Seven quantum particles joined as a network of 10 bonds: bounds from springs

Seven distinguishable particles of mass 1 move in the one-dimensional continuum at zero total momentum. They are bonded along 12, 13, 23, 25, 27, 34, 36, 45, 46, 57, and H = Σpᵢ²/2mᵢ + Σ_bonds v(r), with ħ = 1. Bound the ground-state energy E for v = √r and v = r⁴.

Bounds are rounded outwards (lower ones down, upper ones up), and the constants in their formulas in the safe direction. Percentages come from the printed numbers.

If the kinetic energy is at least Σap², with each p conjugate to its bond, then E is at least the sum of the lowest levels e(a) of ap² + v. The naive split divides each particle's 1/2m equally among its bonds. Any springs kr²/2 on the bonds give a split that wastes nothing: if their ground state has ⟨r²⟩ = (1/2)D on a bond, then a = kD²/2 and p = Σₗ⟨rₗ·r⟩pₗ/⟨r²⟩ (optimized Hall–Post). In the tables D, a and e are rounded down in turn, and sums count each bond of a row. For k = 1 the normal modes' z = ω² solve (z − 3)(z² − 6z + 7)(z³ − 11z² + 35z − 27) = 0, and are 1.13, 1.59, 3, 4.21, 4.41, 5.66, so Σω = ΣD ≈ 10.59.
bonds | naive a | D | a
12, 13 | 1/4 + 1/8 = 3/8 | 1.08197 | 0.58532
23 | 1/8 + 1/8 = 1/4 | 0.96760 | 0.46812
25, 34 | 1/8 + 1/6 = 7/24 | 0.99316 | 0.49318
27, 36 | 1/8 + 1/4 = 3/8 | 1.08093 | 0.58420
45 | 1/6 + 1/6 = 1/3 | 1.09865 | 0.60351
46, 57 | 1/6 + 1/4 = 5/12 | 1.10443 | 0.60988

For v = √r, scaling gives e(a) ≥ 1.05961 a^(1/5). The best springs obey k ∝ 1/D^(3/4), solved by iteration (0.06 s) and rounded.
bond | naive e | e at k = 1 | tuned k | D | a | e
12 (×2) | 0.8708 | 0.95197 | 0.9 | 1.13227 | 0.57691 | 0.94922
23 | 0.8030 | 0.91036 | 1 | 0.98916 | 0.48921 | 0.91842
25 (×2) | 0.8281 | 0.91991 | 0.97 | 1.02482 | 0.50937 | 0.92587
27 (×2) | 0.8708 | 0.95160 | 0.9 | 1.13486 | 0.57955 | 0.95008
45 | 0.8505 | 0.95781 | 0.89 | 1.15262 | 0.59119 | 0.95387
46 (×2) | 0.8894 | 0.95983 | 0.88 | 1.16680 | 0.59902 | 0.95638
Summing over bonds gives E ≥ 8.5717 (naive), 9.43479 (k = 1) and 9.43539 (tuned k). Parabolas α + 0.772 kr²/2 that touch v lie above it, so envelope theory gives Σα + (1/2)Σω ≤ 6.6773 + 5.0688 × √0.772, and E ≤ 11.1310. A Gaussian with variances sD has ⟨H⟩ ≤ 1.2672/s + 8.4288 s^(1/4), so E ≤ 9.5171 at s = 0.666. Write it as exp(−ρ²/4s). Any function of this hyperradius ρ sees at most −0.84480∇² + 5.5607 √ρ in 6 dimensions, the operator that reproduces those terms, so E ≤ 9.4931.
Thus 9.43539 ≤ E ≤ 9.4931. Relative to the best upper bound, the three splits fall short by 9.7%, 0.61% and 0.61%, and the envelope misses by 17%. Tuning the springs closes 1% of the gap left at k = 1.

For v = r⁴, scaling gives e(a) ≥ 1.06036 a^(2/3). The best springs obey k ∝ D, solved by iteration (0.05 s) and rounded.
bond | naive e | e at k = 1 | tuned k | D | a | e
12 (×2) | 0.5514 | 0.74196 | 0.99 | 1.09476 | 0.59325 | 0.74864
23 | 0.4208 | 0.63928 | 0.9 | 0.99967 | 0.44970 | 0.62239
25 (×2) | 0.4663 | 0.66189 | 0.92 | 1.01984 | 0.47843 | 0.64863
27 (×2) | 0.5514 | 0.74101 | 0.98 | 1.09518 | 0.58771 | 0.74398
45 | 0.5097 | 0.75725 | 1 | 1.10946 | 0.61545 | 0.76721
46 (×2) | 0.5915 | 0.76257 | 1 | 1.11252 | 0.61885 | 0.77003
Summing over bonds gives E ≥ 5.2517 (naive), 7.21139 (k = 1) and 7.21216 (tuned k). Parabolas α + 1.7 kr²/2 that touch v lie below it, so envelope theory gives Σα + (1/2)Σω ≥ −1.6950 + 5.2124 × √1.7, and E ≥ 5.1011. A Gaussian with variances sD has ⟨H⟩ ≤ 1.3032/s + 34.746 s², so E ≤ 7.3578 at s = 0.266. Functions of its hyperradius see at most −0.86880∇² + 0.72388 ρ⁴ in 6 dimensions, so E ≤ 7.2990.
Thus 7.21216 ≤ E ≤ 7.2990. Relative to the best upper bound, the three splits fall short by 28%, 1.2% and 1.2%, and the envelope misses by 30%. Tuning the springs closes under 1% of the gap left at k = 1.